The first gap of a non-separable two-dimensional optical lattice, without searching the zone

An atom in the infinite continuum has H = −(∂x² + 1.5∂y²) + V, of period 2π in each coordinate, with

V = −C₁ − 1.5 C₂ + 0.6 C₃
C₁ = cos x
C₂ = cos y
C₃ = cos x cos y

All quantities are dimensionless, and Eₙ(k) is the nth Bloch level. Bound Δ = min E₂(k) − max E₁(k).

Bounds are rounded outwards (lower ones down, upper ones up). Percentages and bounds on Δ come from the printed numbers.

First compare with separable potentials. For factors in [−1, 1], a product falls short of 1 by at most the sum of their shortfalls, and is at most the mean of their squares. Both bounds are exact at the origin:

−1 + cos x + cos y ≤ C₃ ≤ 1/2 + (1/4) cos 2x + (1/4) cos 2y
V ≥ V₋ = −0.6 − 0.4 cos x − 0.9 cos y
V ≤ V₊ = 0.3 − cos x + 0.15 cos 2x − 1.5 cos y + 0.15 cos 2y

Their bands are sums of one-dimensional bands, whose edges are periodic or antiperiodic levels. Leaving out the constants:

axis | V₋: band 1 starts above | V₋: band 2 starts above | V₊: band 1 ends below
x | −0.076 | 0.427 | −0.320
y | −0.238 | 0.747 | −0.493

So E₁ ≤ 0.3 − 0.32 − 0.493 = −0.513 and, exciting along x, E₂ ≥ −0.6 + 0.427 − 0.238 = −0.411. That proves Δ ≥ 0.102.

Next put walls at x, y = ±π. Every Bloch state is allowed by free (Neumann) walls, and every state within hard (Dirichlet) walls obeys any Bloch condition. So at all k, E₂ is at least the second free level N₂, and E₁ at most the first hard level D₁. The box's states separate by parity. Term by term V ≥ −(1×1 + 1.5×1 + 0.6×1) = −3.1, and subdividing the cell proves V ≥ v = −1.91.

The factor cosⁿ(x/2) vanishes on the walls, and has ⟨−∂x²⟩ = n²/(8n − 4) and ⟨cos hx⟩ = n!²/[(n − h)!(n + h)!]. The product with n = 2 and 2 has kinetic energy 1/3 + 1/2, and ⟨C₁⟩ = 2/3, ⟨C₂⟩ = 2/3 and ⟨C₃⟩ = 4/9. So D₁ ≤ −0.566, which with the bound from V₋ gives Δ ≥ 0.155.

N₂ is the least of the second all-even free level and the other parities' lowest ones. To see how one is bounded, take the lowest that is odd only in x.

function | kinetic energy t | mean square
f₁ = sin(x/2) | 0.25 | 1/2
f₂ = sin(x/2) cos y | 1.75 | 1/4
f₃ = sin(3x/2) | 2.25 | 1/2
f₄ = sin(3x/2) cos y | 3.75 | 1/4
f₅ = sin(x/2) cos 2y | 6.25 | 1/4
f₆ = sin(3x/2) cos 2y | 8.25 | 1/4

C₁f₁ = −(1/2) f₁ + (1/2) f₃
C₂f₁ = f₂
C₃f₁ = −(1/2) f₂ + (1/2) f₄
Vf₁ = 0.5 f₁ − 1.8 f₂ − 0.5 f₃ + 0.3 f₄
C₁f₂ = −(1/2) f₂ + (1/2) f₄
C₂f₂ = (1/2) f₁ + (1/2) f₅
C₃f₂ = −(1/4) f₁ + (1/4) f₃ − (1/4) f₅ + (1/4) f₆
Vf₂ = −0.9 f₁ + 0.5 f₂ + 0.15 f₃ − 0.5 f₄ − 0.9 f₅ + 0.15 f₆

Orthogonal to f₁ and f₂, H ≥ t + v ≥ 2.25 − 1.91 = 0.34. So E = −0.23 is a lower bound if the Schur complement of H − E on f₁ and f₂ is nonnegative. Each other function lowers that by at most the product of its couplings over t + v − E, which leaves 1/2 × [[a, b], [b, c]], with
a = 0.98 − 0.25/0.57 − 0.045/2.07 ≥ 0.519
c = 1.24 − 0.0225/0.57 − 0.125/2.07 − 0.405/4.57 − 0.01125/6.57 ≥ 1.049
|b| = |−0.9 + 0.075/0.57 + 0.075/2.07| ≤ 0.733
As a > 0 and ac ≥ b², this level is at least −0.23. That is above the −0.411 from V₋.

In large bases of sines and cosines, Ritz's method and a Schur complement, with V ≥ −1.91 on the omitted functions, give:

walls | first function | its energy | lowest level | second level
free | 1 | 0 | [−0.757, −0.756] | [0.544, 0.545]
free | sin(y/2) | 1.125 | [0.428, 0.429] | –
free | sin(x/2) | 0.75 | [−0.06696, −0.06695] | –
free | sin(x/2) sin(y/2) | 2.025 | [1.491, 1.492] | –
hard | cos(x/2) cos(y/2) | −0.475 | [−0.61538, −0.61537] | –

So N₂ ≥ −0.06696, from the sin(x/2) level, D₁ ≤ −0.61537, and Δ ≥ 0.54841. Conversely, E₂ ≤ −0.06695 at k = (1/2, 0) and E₁ ≥ −0.61538 at (1/2, 1/2), so Δ ≤ 0.54843. Reflected in the walls, a box's states are Bloch states, and here the walls lose nothing within the precision. Smaller bases, with at least one function for each level, fall short of that upper bound on Δ as follows.

kinetic energy up to | free functions | N₂ ≥ | D₁ ≤ | Δ ≥ | relative shortfall | time
1 | 5 | −1.13 | −0.47 | −0.66 | 220% | 17 ms
2.5 | 10 | −0.11 | −0.47 | 0.36 | 34% | 40 ms
5 | 17 | −0.083 | −0.614 | 0.531 | 3.2% | 25 ms
10 | 33 | −0.06701 | −0.61535 | 0.54834 | 0.016% | 24 ms
20 | 60 | −0.06696 | −0.61537 | 0.54841 | 0.0036% | 27 ms

Moving one pair of walls to 0 and 2π gives N₂ ≥ −0.694 and D₁ ≤ −0.028 for x; N₂ ≥ −0.685 and D₁ ≤ 0.453 for y. Each of these fails to separate the bands.